A Schur complement for the quantum Fredrickson–Andersen model on a star with three arms

The bonds ⟨ij⟩ are 1–2, 1–3, 1–4. Each site is 0 or 1 (excited, at energy δ), and at least one is excited. A site flips with amplitude −g times its number of excited neighbours. Enclose the lowest eigenvalue E₀ for
  (a) g = 1; δ = 4
  (b) g = 1 on site 1 and 2 elsewhere; δ = 2 on site 1 and −4 elsewhere
  (c) g = 1; δ = 3
  (d) g = 3; δ = −4

Bounds, including intermediate ones, are rounded outwards (lower ones down, upper ones up). Percentages come from the rounded numbers as printed.

(a) No off-diagonal element is positive, so by Perron–Frobenius some ground state is nonnegative and has every symmetry. Up to the site permutations (2 3 4) and (2 3), the amplitudes (with their weights) are ψ₁ on 1000 (1), ψ₂ on 0100 (3), ψ₃ on 1100 (3), ψ₄ on 0110 (3), ψ₅ on 1110 (3), ψ₆ on 0111 (1), ψ₇ on 1111 (1). The weight w counts the configurations that share an amplitude. H is symmetric for the squared norm Σ wψ², and ⟨H⟩ = Σ wψ(Hψ)/Σ wψ². On the amplitudes, H acts as
  (Hψ)₁ = 4ψ₁ − 3ψ₃
  (Hψ)₂ = 4ψ₂ − ψ₃
  (Hψ)₃ = −ψ₁ − ψ₂ + 8ψ₃ − 2ψ₅
  (Hψ)₄ = 8ψ₄ − 2ψ₅
  (Hψ)₅ = −2ψ₃ − 2ψ₄ + 12ψ₅ − ψ₇
  (Hψ)₆ = 12ψ₆ − 3ψ₇
  (Hψ)₇ = −3ψ₅ − 3ψ₆ + 16ψ₇

Single out ψ₁, which has the lowest diagonal entry. Call its index a, and write Hₐₖ for the coefficient of ψₖ in (Hψ)ₐ. The block Q of the other amplitudes has no positive off-diagonal element. So for any positive vector u, it exceeds the diagonal matrix of the ratios dₖ = (Qu)ₖ/uₖ by a sum of squares. Eliminating those amplitudes then proves H ≥ E, if E is below every dₖ and Σₖ HₐₖHₖₐ/(dₖ − E) ≤ Hₐₐ − E. With u = (11, 10, 2, 3, 1, 1) the ratios are 34/11, 63/10, 5, 11/3, 9, 4, and E = 3.07 passes:
  3/(63/10 − 3.07) ≤ 0.9288 ≤ 4 − 3.07 = 0.93.

For an upper bound, ψ = (26, 8, 8, 1, 2, 0, 0) has Hψ = (80, 24, 26, 4, 6, 0, −6) and ⟨H⟩ = (2080 + 576 + 624 + 12 + 36)/(676 + 192 + 192 + 3 + 12) = 3328/1075 ≤ 3.0959. Ignoring the degeneracy H₁₁ = H₂₂, second-order perturbation theory, Hₐₐ − Σₖ HₐₖHₖₐ/(Hₖₖ − Hₐₐ), gives 4 − 3/4 = 3.25, provably too high.

Hence 3.07 ≤ E₀ ≤ 3.0959, a gap of 2.9% of the trial energy's depth below the best unsymmetrized configuration (at 4). Numerically (uncertified) E₀ ≈ 3.0907, so the lower bound has 80% of the slack.

(b) Now
  (Hψ)₁ = 2ψ₁ − 6ψ₃
  (Hψ)₂ = −4ψ₂ − ψ₃
  (Hψ)₃ = −2ψ₁ − ψ₂ − 2ψ₃ − 4ψ₅
  (Hψ)₄ = −8ψ₄ − 2ψ₅
  (Hψ)₅ = −4ψ₃ − 2ψ₄ − 6ψ₅ − 2ψ₇
  (Hψ)₆ = −12ψ₆ − 3ψ₇
  (Hψ)₇ = −6ψ₅ − 3ψ₆ − 10ψ₇

Single out ψ₆. With u = (2, 1, 4, 3, 10, 33) the ratios are −10, −8, −53/4, −44/3, −74/5, −130/11, and E = −14.92 passes:
  9/(−130/11 + 14.92) ≤ 2.9016 ≤ −12 + 14.92 = 2.92.

For an upper bound, ψ = (1, 0, 2, 2, 6, 21, 20) has Hψ = (−10, −2, −30, −28, −88, −312, −299) and ⟨H⟩ = (−10 − 180 − 168 − 1584 − 6552 − 5980)/(1 + 12 + 12 + 108 + 441 + 400) = −7237/487 ≤ −14.8603. Second-order perturbation theory gives −12 − 9/2 = −16.5, provably too low.

Hence −14.92 ≤ E₀ ≤ −14.8603, a gap of 2.1% of the trial energy's depth below the best unsymmetrized configuration (at −12). Numerically E₀ ≈ −14.8656, so the lower bound has 91% of the slack.

(c) Now
  (Hψ)₁ = 3ψ₁ − 3ψ₃
  (Hψ)₂ = 3ψ₂ − ψ₃
  (Hψ)₃ = −ψ₁ − ψ₂ + 6ψ₃ − 2ψ₅
  (Hψ)₄ = 6ψ₄ − 2ψ₅
  (Hψ)₅ = −2ψ₃ − 2ψ₄ + 9ψ₅ − ψ₇
  (Hψ)₆ = 9ψ₆ − 3ψ₇
  (Hψ)₇ = −3ψ₅ − 3ψ₆ + 12ψ₇

Single out ψ₁. With u = (1, …, 1) the ratios are 2, 3, 4, 4, 6, 6, and E = 1.24 passes:
  3/(3 − 1.24) ≤ 1.7046 ≤ 3 − 1.24 = 1.76.

With u = (10, 11, 2, 4, 1, 2) the ratios are 19/10, 48/11, 2, 2, 3, 9/2, and E = 1.82 passes:
  3/(48/11 − 1.82) ≤ 1.1795 ≤ 3 − 1.82 = 1.18.

For an upper bound, ψ = (23, 8, 9, 1, 3, 0, 1) has Hψ = (42, 15, 17, 0, 6, −3, 3) and ⟨H⟩ = (966 + 360 + 459 + 54 + 3)/(529 + 192 + 243 + 3 + 27 + 1) = 1842/995 ≤ 1.8513. Ignoring the degeneracy H₁₁ = H₂₂, second-order perturbation theory gives 3 − 1 = 2, provably too high.

Hence 1.82 ≤ E₀ ≤ 1.8513, a gap of 2.7% of the trial energy's depth below the best unsymmetrized configuration (at 3). Numerically E₀ ≈ 1.8471, so the lower bound has 87% of the slack.

(d) Now
  (Hψ)₁ = −4ψ₁ − 9ψ₃
  (Hψ)₂ = −4ψ₂ − 3ψ₃
  (Hψ)₃ = −3ψ₁ − 3ψ₂ − 8ψ₃ − 6ψ₅
  (Hψ)₄ = −8ψ₄ − 6ψ₅
  (Hψ)₅ = −6ψ₃ − 6ψ₄ − 12ψ₅ − 3ψ₇
  (Hψ)₆ = −12ψ₆ − 9ψ₇
  (Hψ)₇ = −9ψ₅ − 9ψ₆ − 16ψ₇

Single out ψ₇. With u = (1, …, 1) the ratios are −13, −7, −20, −14, −24, −12, and E = −28.01 passes:
  27/(−24 + 28.01) + 81/(−12 + 28.01) ≤ 11.7926 ≤ −16 + 28.01 = 12.01.

With u = (2, 1, 3, 2, 5, 8) the ratios are −35/2, −13, −21, −23, −18, −12, and E = −25.56 passes:
  27/(−18 + 25.56) + 81/(−12 + 25.56) ≤ 9.5449 ≤ −16 + 25.56 = 9.56.

For an upper bound, ψ = (1, 0, 2, 2, 5, 10, 15) has Hψ = (−22, −6, −49, −46, −129, −255, −375) and ⟨H⟩ = (−22 − 294 − 276 − 1935 − 2550 − 5625)/(1 + 12 + 12 + 75 + 100 + 225) ≤ −25.1811. Second-order perturbation theory gives −16 − 27/4 − 81/4 = −43, provably too low.

Hence −25.56 ≤ E₀ ≤ −25.1811, a gap of 4.1% of the trial energy's depth below the best unsymmetrized configuration (at −16). Numerically E₀ ≈ −25.2052, so the lower bound has 94% of the slack.